Bound states of a network with five attractive vertices and two leads

The wires are AH, CD, FI of length 1; AB, BC, BE, DF, DG, EH of length 2. Half-infinite leads start at H (two of them). A continuous ψ has the energy ∫ψ′² + Σαψ(vertex)², with α = −2 at A and C; α = −1 at E, F and H; α = 0 at B, D, G and I. Count the levels λ = −κ² below the continuum, and bound them.

Bounds on λ and κ are rounded outwards (lower ones down, upper ones up), and for the supersolution κ coth κℓ is rounded down and κ/sinh κℓ up. Percentages and factors come from the printed bounds, and are rounded up.

For given vertex values, named after the vertices, the least energy is approached with ψ linear on the wires and nearly constant on the leads:

−A²/2 + 3B²/2 − C²/2 + 2D² + F²/2 + G²/2 + H²/2 + I² − AB − 2AH − BC − BE − 2CD − DF − DG − EH − 2FI
= (1/2)(G − D)² + (I − F)² − (1/2)(F + D)² + 2(D − C/2)² − (C + B/2)² − (1/2)(A + B + 2H)² + (9/4)(B − 2E/9 + 4H/9)² − (1/9)(E + 5H/2)² + (11/4)H².

With four negative squares, there are exactly four negative levels.

Cutting every wire at its midpoint lowers all levels, and forcing ψ = 0 at a vertex's neighbours raises the lowest. Either way, each attractive vertex is left at the centre of a star, whose κ solves one equation.

vertex | cut star | pinned star
A, C | κ[tanh(κ/2) + tanh(κ)] = 2, κ ≤ 1.362 | κ[coth(κ) + coth(2κ)] = 2, κ ≥ 0.742
E | κ[2 tanh(κ)] = 1, κ ≤ 0.772 | unbound: Σ1/ℓ = 1 ≥ 1
F | κ[tanh(κ/2) + tanh(κ)] = 1, κ ≤ 0.888 | unbound: Σ1/ℓ = 3/2 ≥ 1
H | κ[2 + tanh(κ/2) + tanh(κ)] = 1, κ ≤ 0.391 | unbound: Σ1/ℓ = 3/2 ≥ 1

So −1.86 ≤ λ₁ ≤ −0.550.

For given vertex values, the least energy plus κ²∫ψ² is a quadratic form. Its matrix Q has the diagonal α + κ×(leads) + Σκ coth κℓ and the off-diagonals −κ/sinh κℓ. At κ = 0.97, (κ coth κℓ, κ/sinh κℓ) is (1.295, 0.859) for ℓ = 1; (1.010, 0.285) for ℓ = 2. Rounded down and applied to (50, 10, 46, 13, 7, 6, 4, 14, 4), Q gives

A: 0.305×50 − 0.285×10 − 0.859×14 = 0.374
B: 3.030×10 − 0.285×(50 + 46 + 7) = 0.945
C: 0.305×46 − 0.285×10 − 0.859×13 = 0.013
D: 3.315×13 − 0.859×46 − 0.285×(6 + 4) = 0.731
E: 1.020×7 − 0.285×(10 + 14) = 0.3
F: 1.305×6 − 0.285×13 − 0.859×4 = 0.689
G: 1.010×4 − 0.285×13 = 0.335
H: 3.245×14 − 0.859×50 − 0.285×7 = 0.485
I: 1.295×4 − 0.859×6 = 0.026

Such a positive vector with no negative row (a supersolution) makes Q positive semidefinite, so λ₁ ≥ −0.9409. In general Q has one negative pivot for each level below −κ². Take the pivots from A to I.

At κ = 0.964 they are 0.298, 2.74, 0.268, 0.540, 0.961, 1.14, 0.830, 0.054, 0.182, and at 0.963 the negative one is I's −2.7, so −0.9293 ≤ λ₁ ≤ −0.9273.
At κ = 0.932 they are 0.252, 2.59, 0.218, −0.231, 0.996, 1.60, 1.25, 0.135, 0.255, and at 0.931 the negative ones are D's −0.26 and I's −0.039, so −0.8687 ≤ λ₂ ≤ −0.8667.
At κ = 0.591 they are −0.172, 3.07, −0.225, 6.51, 0.380, 0.802, 0.688, 5.69, 0.00057, and at 0.59 the negative ones are A's −0.17, C's −0.23 and I's −0.0019, so −0.3493 ≤ λ₃ ≤ −0.3481.
At κ = 0.294 they are −0.415, 2.21, −0.516, 4.02, 0.022, 0.506, 0.465, −0.201, 0.244, and at 0.293 the negative ones are A's −0.42, C's −0.52, H's −0.36 and I's −0.20, so −0.08644 ≤ λ₄ ≤ −0.08584.

Against those upper bounds, κ² of the deepest cut stars overstates the binding energies by at most a factor of 2.1, a factor of 2.2, a factor of 2.3 and a factor of 7.0, and the supersolution, with κ set just above the numerical ground state's, overstates the first by at most 1.5%.

With R the inverse of the zero-energy form's matrix, changing one α by −1/Rᵥᵥ makes that form singular, and a level passes through zero.

vertex | α | Rᵥᵥ | the count becomes
A | −2 | −18/11 | 3 for α ≥ −25/18 ≈ −1.39
B | 0 | 4/11 | 5 for α < −11/4
C | −2 | −10/11 | 3 for α ≥ −9/10 ≈ −0.900
D | 0 | 3/11 | 5 for α < −11/3
E | −1 | −74/11 | 3 for α ≥ −63/74 ≈ −0.851
F | −1 | −19/11 | 3 for α ≥ −8/19 ≈ −0.421
G | 0 | 25/11 | 5 for α < −11/25 ≈ −0.440
H | −1 | 4/11 | 5 for α < −15/4
I | 0 | −8/11 | 3 for α ≥ 11/8 ≈ 1.38